Three bosons in a double well, in one dimension

Three bosons (ħ = m = 1) move in the continuum on the whole line, in the potential v(x) = −6 exp(−(x + 1.25)²/0.5625) − 6 exp(−(x − 1.25)²/0.5625). They have the softened dipolar repulsion w(r) = 1/(r² + 0.5625)^(3/2). E is the lowest level, and E′ the second level.

Bounds, including those on v, orbital energies and Onsager's cost, are rounded outwards (lower ones down, upper ones up). Gaps come from the printed numbers.

Cutting the line at ±5 with Neumann conditions can only lower E, and v ≥ −0.001 outside. With one, two or three particles out there, their repulsion dropped and the rest bounded as below, the energy is at least −7.989 − 0.001 = −7.990, −4.064 − 2 × 0.001 = −4.066 or −3 × 0.001 = −0.003. So a lower bound for |x| < 5 holds on the whole line, up to −7.990.

Inside the cuts, orbitals 1 to 7 have energies of at least −4.064, −3.998, −1.168, −0.637, 0.095, 0.170, 0.702. Dropping w gives E ≥ −3 × 4.064 = −12.192.

Onsager: w is positive definite, so the three particles with countercharges 1.1 and 1.1 at −1.25 and 1.25 have energy ≥ 0, self-terms included. In place of their repulsion, v gains 1.1w(|x + 1.25|) + 1.1w(|x − 1.25|), at a cost of ½(3 + 1.1² + 1.1²)w(0) + 1.21w(2.5) ≤ 6.492. The new levels inside the cuts give E ≥ −3 × 2.058 − 6.492 = −12.666, worse than dropping w.

A preliminary trial state gives E ≤ −10.5. Bazley's inequality w ≥ P[P(w + c)⁻¹P]⁻¹P − c holds for any projection P and shift c > 0. If P keeps the orbital products with energy under the cutoff −10.5 + 3c, all others stay at or above −10.5, and a finite matrix gives the bound. Projected singly, the pairs in the orbitals (1,1,1), even or odd under exchange, would trade means for harmonic means:
pair | number | ⟨w⟩ | 1/⟨1/(w + 0.3)⟩ − 0.3
(1,1) even | 3 | 0.821 | 0.299
First order is about −12.192 + 3 × 0.821 ≈ −9.729. The cutoff −9.6 keeps four states and gives −10.753. The best trial state's main configurations in the first eight orbitals have these uncertified weights.
orbitals | energy | in that matrix's lowest state | in the best trial state (hard-wall orbitals)
(1,1,1) | −3 × 4.064 = −12.192 | 0.7662 | 0.7568
(1,2,2) | −4.064 − 2 × 3.998 = −12.060 | 0.2338 | 0.2292
(2,2,5) | −2 × 3.998 + 0.095 = −7.901 | left out | 0.0025
(1,1,5) | −2 × 4.064 + 0.095 = −8.033 | left out | 0.0019
(2,2,7) | −2 × 3.998 + 0.702 = −7.294 | left out | 0.0017
(1,3,3) | −4.064 − 2 × 1.168 = −6.400 | left out | 0.0016
(2,3,4) | −3.998 − 1.168 − 0.637 = −5.803 | left out | 0.0015
all others | – | under 0.0005 | 0.0048

Rayleigh–Ritz with walls at ±5 gives upper bounds, and gaps are relative to w's effect, 1.68.
c | cutoff | Neumann states | lower | upper | gap | time
0.3 | −9.6 | 4 | −10.76 | −10.44 | 19% | 40 ms
0.7 | −8.4 | 10 | −10.67 | −10.44 | 14% | 40 ms
1.5 | −6 | 27 | −10.577 | −10.483 | 5.6% | 40 ms
3 | −1.5 | 103 | −10.524 | −10.505 | 1.1% | 60 ms
5 | 4.5 | 328 | −10.5142 | −10.5098 | 0.26% | 0.11 s
10 | 19.5 | 1202 | −10.51127 | −10.51096 | 0.018% | 0.97 s
At the fixed cutoff 4.5, c = 0.25 gives −10.5353, c = 2.5 gives −10.5173, c = 5 gives −10.5142 and c = 5.5 gives only the omitted states' 4.5 − 3 × 5.5 = −12. Altogether −10.51127 ≤ E ≤ −10.51096.

The same method encloses the other state.
state | bound without w (inside the cuts) | main orbitals and weight | lower | upper | minus E
second level | −12.126 | (2,2,2), 72% | −10.32916 | −10.32880 | [0.18180, 0.18247]

Other repulsions give:
w | E | E′ − E
0.1/(r² + 0.5625)^(3/2) | [−11.99641, −11.99636] | [0.13088, 0.13098]
0.25/(r² + 0.5625)^(3/2) | [−11.73734, −11.73717] | [0.14128, 0.14164]
0.5/(r² + 0.5625)^(3/2) | [−11.31847, −11.31796] | [0.15355, 0.15461]
1.5/(r² + 0.5625)^(3/2) | [−9.7487, −9.7469] | [0.2130, 0.2169]